Order of two Bloch levels at Γ in a rectangular lattice with plane group p2mg

A particle in the infinite continuum has H = −∇² + V, with

V = −0.2 C₁ + 0.2 C₂
C₁ = cos y
C₂ = sin x sin y

The coordinates are the phases bᵢ·r of the cell's reciprocal basis, so ∇² = ∂x² + 1.5∂y², with energies in units of ħ²b₁²/2m. Reciprocal vectors G = (h, j) have integer entries, and |G|² = h² + 1.5j².

At Bloch vector k = (0, 0), sector A is even under (x, y) → (−x, −y), and odd under (−x + π, y). Sector B is even under (−x + π, y), and odd under (x + π, −y). Bound their lowest levels, E_A and E_B, and Δ = E_B − E_A.

Bounds are rounded outwards (lower ones down, upper ones up). Percentages and bounds on Δ come from the printed numbers.

Term by term V ≥ −(0.2×1 + 0.2×1) = −0.4, and subdividing the cell proves V ≥ v = −0.283.

Sector A has symmetrized waves of kinetic energy 1, 2.5, 5.5, …, of which five are needed.

function | kinetic energy t | mean square
f₁ = cos x | 1 | 1/2
f₂ = cos x cos y | 2.5 | 1/4
f₃ = sin 2x sin y | 5.5 | 1/4
f₄ = cos x cos 2y | 7 | 1/4
f₅ = sin 2x sin 2y | 10 | 1/4

C₁f₁ = f₂
C₂f₁ = (1/2) f₃
Vf₁ = −0.2 f₂ + 0.1 f₃
C₁f₂ = (1/2) f₁ + (1/2) f₄
C₂f₂ = (1/4) f₅
Vf₂ = −0.1 f₁ − 0.1 f₄ + 0.05 f₅

So f₁ has energy θ = 1, and squared couplings (after normalization) w₂ = 0.2²/2 = 0.02 and w₃ = 0.1²/2 = 0.005. Orthogonal to f₁ and f₂, H ≥ t + v ≥ 5.5 − 0.283 = 5.217. So E = 0.9855 is a lower bound if the Schur complement of H − E on f₁ and f₂ is nonnegative. Each other function lowers that by at most the product of its couplings over t + v − E, which leaves 1/2 × [[a, b], [b, c]], with
a = 0.0145 − 0.005/4.2315 ≥ 0.01331
c = 0.75725 − 0.005/5.7315 − 0.00125/8.7315 ≥ 0.75623
b = −0.1
As a > 0 and ac ≥ b², E_A ≥ 0.9855. From above, f₁ + u f₂ has energy (1 − 0.2 u + 1.25 u²)/(1 + 0.5 u²), and u = 0.13 gives E_A ≤ 0.9868.

Sector B starts at t = 1, 1.5, 2.5, …, of which six are needed.

function | t | mean square
g₁ = sin x | 1 | 1/2
g₂ = sin y | 1.5 | 1/2
g₃ = sin x cos y | 2.5 | 1/4
g₄ = cos 2x sin y | 5.5 | 1/4
g₅ = sin 2y | 6 | 1/2
g₆ = sin x cos 2y | 7 | 1/4

C₁g₁ = g₃
C₂g₁ = (1/2) g₂ − (1/2) g₄
Vg₁ = 0.1 g₂ − 0.2 g₃ − 0.1 g₄
C₁g₂ = (1/2) g₅
C₂g₂ = (1/2) g₁ − (1/2) g₆
Vg₂ = 0.1 g₁ − 0.1 g₅ − 0.1 g₆

Here θ = 1, and w₂ = 0.1² = 0.01, w₃ = 0.2²/2 = 0.02 and w₄ = 0.1²/2 = 0.005. Keeping g₁ and g₂, with E = 0.964 below 2.5 − 0.283:
a = 0.036 − 0.02/1.253 − 0.005/4.253 ≥ 0.01886
c = 0.536 − 0.01/4.753 − 0.005/5.753 ≥ 0.53302
b = 0.1
As a > 0 and ac ≥ b², E_B ≥ 0.964. From above, g₁ + u g₂ has energy (1 + 0.2 u + 1.5 u²)/(1 + u²), and u = −0.19 gives E_B ≤ 0.9808.

So far −0.0228 ≤ Δ ≤ −0.0047, which already puts B lower. Now let P project on a sector's n functions of least kinetic energy, listed above or not. Ritz's upper bound ignores the rest. Schur's lower bound keeps the couplings to them, but lowers V to −0.283 among them. Aronszajn's lowers W = V + 0.283 ≥ 0 to WP(PWP)⁻¹PW, and also bounds the second level, which Temple's inequality needs.

sector | n | Ritz (upper) | Schur | Aronszajn | Temple | (upper − best lower)/splitting | time
A | 1 | 1.000 | 0.982 | 0.983 | 0.980 | 91% | 3 ms
A | 3 | 0.985686 | 0.985667 | 0.985667 | 0.985611 | 0.10% | 3 ms
A | 7 | 0.98566861 | 0.98566856 | 0.98566856 | 0.98566818 | 0.00027% | 4 ms
B | 1 | 1.000 | 0.946 | 0.953 | 0.874 | 251% | 3 ms
B | 3 | 0.9682 | 0.9668 | 0.9668 | 0.9581 | 7.5% | 3 ms
B | 7 | 0.9669591 | 0.9669548 | 0.9669548 | 0.9668906 | 0.023% | 4 ms
B | 16 | 0.96695496 | 0.96695495 | 0.96695495 | 0.96695495 | 5.3×10⁻⁵% | 3 ms

Hence −0.01871366 ≤ Δ ≤ −0.01871360, and B is lower. Among all the levels at this k (uncertified), E_A is band 3 and E_B is band 2.

First-order perturbation theory gives Δ = 0, missing the splitting. Second order gives 1 − 0.02/1.5 − 0.005/4.5 ≈ 0.985556 for A, which is provably too low, by about 0.60% of |Δ|. For B it gives 1 − 0.01/0.5 − 0.02/1.5 − 0.005/4.5 ≈ 0.965556, which is provably too low, by about 7.5% of |Δ|.

Against E_A ≈ 0.985668563 (from a more precise calculation), at n = 3 the Ritz value, 0.985685120, is 0.000016557 too high and the Schur bound, 0.985667823, is 0.000000740 too low. The omitted part of the state has mean kinetic energy 7.6 and mean potential −0.002 (uncertified), where the bound assumes −0.283. Giving every omitted function the least of their kinetic energies, 7, makes the Schur bound 0.985665390, which multiplies its error by 4.3. Using the floor −0.4 instead makes the Schur bound 0.985667495, which multiplies its error by 1.4.